Ground state of 31 particles with the Coulomb repulsion 1/r in a 2D harmonic trap

31 identical classical particles move in 2 dimensions, each with the energy U = ρ²/2 at distance ρ from the centre. Each of the 465 pairs adds v = 1/r, with r the straight-line distance. Enclose the lowest energy E₀ over all configurations.

Bounds are rounded outwards (lower ones down, upper ones up). Gaps come from the printed bounds.

The tangent in r² at r = 3.15 gives v ≥ 0.47619 − 0.015997r² (rounded outwards). As Σ_pairs r² ≤ 31 Σρ², each particle is left with U − 0.495907ρ² ≥ 0, and E₀ ≥ 221.4. A regular 31-gon at ρ = 2.6 has the distances 0.526, 1.047, 1.557, 2.051, 2.524, 2.971, 3.387, 3.769, 4.112, 4.413, 4.669, 4.876, 5.034, 5.14, 5.193. Unrounded, they give v = 1.90, 0.955, 0.642, 0.488, 0.396, 0.337, 0.295, 0.265, 0.243, 0.227, 0.214, 0.205, 0.199, 0.195, 0.193, with U = 3.38, so E₀ ≤ 314.2.

The best of 600 numerical descents (one mirror line), with its particles grouped by ρ, and with distances and energies from the unrounded positions:
particles | ρ | azimuths φ (°) | nearest r | ΣU | Σv within
5 | 0.83 to 0.87 | 48 120 193 265 336 | 1 | 1.8112 | 8.0869
11 | 1.83 to 2 | 6 39 72 104 137 169 202 234 267 300 333 | 1.06 to 1.1 | 20.2152 | 25.2959
15 | 3 to 3.12 | 0 24 48 72 96 120 145 168 192 217 240 264 288 312 336 | 1.13 to 1.29 | 69.6169 | 33.2932
Pairs between rows add 30.3059 (1 with 2), 25.1248 (1 with 3), 61.1802 (2 with 3). The total, verified and rounded up, gives E₀ ≤ 274.931.

Let K(x, x′) = Σ_m K_m(ρ, ρ′) cos m(φ − φ′). If each K_m is a positive semidefinite form in a few functions of ρ, then Σ_ij K, with i = j included, is a sum of squares. Subtracting it and sharing the one-body terms among the pairs gives E₀ ≥ 465 min [v − 2K(x, x′) + W(x) + W(x′)] with W = [U − K(x, x)]/30. With functions adapted to the trial configuration above, a semidefinite program picks K at sampled positions, and the minimum is then bounded rigorously on small cells, and far out by the growth of U. Its dual, the relaxed optimum, is a pair distribution that no configuration need have. The table gives its (uncertified) particle count and mean ρ in zones cut midway between the rows above. Gaps are relative to 31a|v′(a)| = 28.2, with a = 1.10 the median nearest distance.
functions for m = 0, 1, … | relaxed optimum | lower bound | gap | seconds
4 2 2 1 1 1 | 3.61 at 0.62, 19.32 at 2.07, 8.07 at 3.04 | 261.2 | 49% | 6.5
5 3 3 2 2 2 1 1 1 | 7.61 at 1.06, 4.47 at 1.92, 18.92 at 2.79 | 269.30 | 20% | 6.7
6 5 5 4 4 3 3 2 2 1 1 1 1 | 4.17 at 0.75, 11.11 at 1.83, 15.72 at 2.99 | 274.003 | 3.3% | 7.2
9 7 7 6 6 5 5 4 4 4 3 3 2 2 2 1 1 1 1 | 6.14 at 0.93, 10.2 at 1.99, 14.66 at 3.05 | 274.735 | 0.70% | 17
11 9 9 8 8 8 7 7 6 6 5 5 4 4 4 3 3 3 2 2 2 1 1 1 1 | 5.66 at 0.89, 10.69 at 1.96, 14.65 at 3.05 | 274.772 | 0.56% | 35

A harmonic costs nothing on a thin ring where its own sum vanishes. On the trial's largest row, the unrounded angles give Σ_ij cos m(φ − φ′) = 0.001, 0.0007, 0.0006, 0.03, 0.02, 0.02, 0.0003, 0.0001, 0.03, 0.08, 0.22, 0.01, 0.03, 0.17 for m = 1 to 14. Of the best kernel's gap of 0.159 (with shares from unrounded values), 10% is the trial's Σ_ij K, led by m = 11 (3%). Passing from sampled positions to whole cells loses 63%, and the rest is pairs above the minimum.

The number n of particles with ρ < 1.375 is 5 in the trial and 5.70 in the best kernel's relaxed optimum. Adding up the table's zones by their means would give 5.66, but the cut runs through a zone. Once n is fixed, pairs with two, one or no particles there can have separate minima. For n = 5 a new kernel gives 10 × 0.589488 + 130 × 0.59088 + 325 × 0.591018 ≥ 274.790. One more kernel is made for n = 0 to 4 together and one for n = 6 to 31 together (109 s in all), and each n takes the best bound from any kernel, the earlier ones included:
n | E, at least
0 to 1 | 274.936
2 | 274.898
3 | 274.858
4 | 274.815
5 | 274.790
6 to 7 | 274.788
8 to 9 | 274.789
10 | 274.790
11 | 274.791
12 | 274.792
13 | 274.794
14 | 274.795
15 | 274.797
16 | 274.798
17 | 274.800
18 | 274.802
19 | 274.805
20 | 274.807
21 | 274.810
22 | 274.812
23 | 274.815
24 | 274.818
25 | 274.821
26 | 274.825
27 | 274.828
28 | 274.832
29 | 274.835
30 | 274.839
31 | 274.843
Bounds above 274.931 rule out all but n = 2 to 31 for a ground state. In all, 274.788 ≤ E₀ ≤ 274.931, a gap of 0.51% against the tangent's 190%.